Ground-state bootstrap of two coupled Kerr oscillators

Bosonic modes a and b have, with no cut-off on the number of quanta,
  H = a†²a² − a†a + b†²b² − b†b + (a†b†a + a†ab) − 0.25(a†b + b†a).
Bound its lowest eigenvalue E₀ on both sides.

Bounds, including derived ones, are rounded outwards (lower ones down, upper ones up). Widths and growth factors come from the printed numbers.

Means are taken in a ground state, averaged over complex conjugation, so they are real. The equations of motion are
  [a, H] = 2a†a² + b†a + ab − a − 0.25b
  [b, H] = 2b†b² + a†a − 0.25a − b
Stationarity, ⟨[O, H]⟩ = 0, gives
  O = a: 2⟨a†a²⟩ + ⟨ab⟩ + ⟨b†a⟩ − ⟨a⟩ − 0.25⟨b⟩ = 0
  O = b: 2⟨b†b²⟩ + ⟨a†a⟩ − 0.25⟨a⟩ − ⟨b⟩ = 0
  O = a²: 4⟨a†a³⟩ + 2⟨a²b⟩ + 2⟨b†a²⟩ − 0.5⟨ab⟩ = 0
  O = a†b: −2⟨a†b†a²⟩ + 2⟨b†²ab⟩ + ⟨a†a²⟩ − ⟨b†ab⟩ − ⟨b†²a⟩ − 0.25⟨a†a⟩ + 0.25⟨b†b⟩ = 0
  O = ab: 2⟨a†a²b⟩ + 2⟨b†ab²⟩ + ⟨a†a²⟩ + ⟨ab²⟩ + ⟨b†ab⟩ − 0.25⟨a²⟩ − 2⟨ab⟩ − 0.25⟨b²⟩ + ⟨a⟩ = 0
No operator lowers the ground energy, so ⟨O†[H, O]⟩ ≥ 0:
  O = a: −2⟨a†²a²⟩ − 2⟨a†ab⟩ + ⟨a†a⟩ + 0.25⟨b†a⟩ ≥ 0
  O = a†: 2⟨a†²a²⟩ + 2⟨a†ab⟩ + 3⟨a†a⟩ − 0.25⟨b†a⟩ + 2⟨b⟩ − 1 ≥ 0
  O = b: −2⟨b†²b²⟩ − ⟨a†ab⟩ + 0.25⟨b†a⟩ + ⟨b†b⟩ ≥ 0
  O = b†: 2⟨b†²b²⟩ + ⟨a†ab⟩ − 0.25⟨b†a⟩ + 3⟨b†b⟩ − 1 ≥ 0
  O = a†a: 0.25⟨b†a⟩ ≥ 0
  O = a†b: 2⟨a†²b†a²b⟩ − 2⟨a†b†²ab²⟩ − ⟨a†²a²b⟩ + 2⟨a†b†ab²⟩ + 0.25⟨a†b†a²⟩ + 4⟨a†b†ab⟩ − 0.25⟨b†²ab⟩ − 2⟨b†²b²⟩ − 2⟨a†ab⟩ + 2⟨b†b²⟩ + 0.25⟨b†a⟩ ≥ 0

For a short certificate, H equals −5.4 + v†Gv, where the positive pivots of G's Gaussian elimination show that it is a sum of squares:
  v = (b†b, a†a, b, a, b†, a†, 1), G = [1, 0, −0.5573, 0.02522, 0.5573, −0.02522, −1.805; 0, 1, 0.7416, −0.1756, 0.2584, 0.1756, −1.068; −0.5573, 0.7416, 1.1839, −0.2542, 0, 0.07258, 0.5838; 0.02522, −0.1756, −0.2542, 0.08168, −0.07258, 0, 0.035; 0.5573, 0.2584, 0, −0.07258, 0.4261, 0.0042, −1.1411; −0.02522, 0.1756, 0.07258, 0, 0.0042, 0.05432, −0.2106; −1.805, −1.068, 0.5838, 0.035, −1.1411, −0.2106, 4.91958], pivots ≈ 1.0, 1.0, 0.32, 0.013, 0.0049, 0.0030, 0.059
So E₀ ≥ −5.4.

By themselves, squares O†O with O above degree 2 add nothing, since their leading terms can't cancel. They count in the rows that impose both ⟨O†O⟩ ≥ 0 and ⟨O†[H, O]⟩ ≥ 0. The table has the least and greatest ⟨H⟩ that the constraints allow, for all O up to a degree, from exactly checked semidefinite duals. The width between them is relative to 2.10, the best upper bound's gain over the best coherent state, whose energy is about −3.053.

constraints | free moments | lower | upper | width | seconds
squares only | 37 | −5.204 | none | — | 0.03
both, degree 2 | 52 | −5.197 | −0.53 | 2.2 | 0.1
both, degree 3 | 121 | −5.162 | −4.63 | 0.25 | 2
both, degree 4 | 229 | −5.14922758 | −5.14922707 | 2.4×10⁻⁷ | 24

A trial state with 30 oscillator states a mode gives E₀ ≤ −5.14922757. With constraints left out at degree 3, each bound's distance from the opposite end of the best interval, [−5.14922758, −5.14922757], grows by the factor in brackets:

restriction | lower | upper
O above degree 2 only annihilates | −5.188 (×3.0) | −0.80 (×8.4)
O above degree 2 has at most one creation operator | −5.168 (×1.5) | −1.13 (×7.7)
no O above degree 2 mixes modes | −5.165 (×1.2) | −1.71 (×6.6)
⟨O†[H, O]⟩ ≥ 0 only to degree 2, stationarity kept | −5.165 (×1.2) | −1.15 (×7.7)
⟨O†O⟩ only to degree 2 | −5.184 (×2.7) | −2.83 (×4.5)

With ⟨H⟩ at most the trial state's energy, the constraints bound other means, beside uncertified values.

mean of | certified at degree 3 | an optimum with squares only
a†a | [2.28, 2.39] | 2.33
b†b | [1.774, 1.807] | 1.80
a†²a² | [3.21, 3.59] | 3.35
a† + a | [−2.22, −2.01] | −2.08
a†² + a² | [1.073, 1.169] | 0.78
a†b + b†a | [2.63, 2.86] | 2.72
a†b† + ab | [2.57, 2.86] | 2.62
a†b†ab | [4.06, 4.31] | 4.16

The best coherent state, rounded to a = −1.3 and b = −1.2, gives E₀ ≤ −3.036. On the Fock states |2, 1⟩, |2, 2⟩, |2, 3⟩, |3, 1⟩, |3, 2⟩,
  H = [−1, 2√2, 0, 0, 0; 2√2, 0, 2√3, −0.25√6, 0; 0, 2√3, 3, 0, −0.75; 0, −0.25√6, 0, 2, 3√2; 0, 0, −0.75, 3√2, 3],
and the vector (−0.86, 1, −0.49, 0.22, −0.18) gives E₀ ≤ −4.28. The ratio ⟨a†²a²⟩/⟨a†a⟩² is in [0.56, 0.70], so the number distribution is narrower than Poisson's.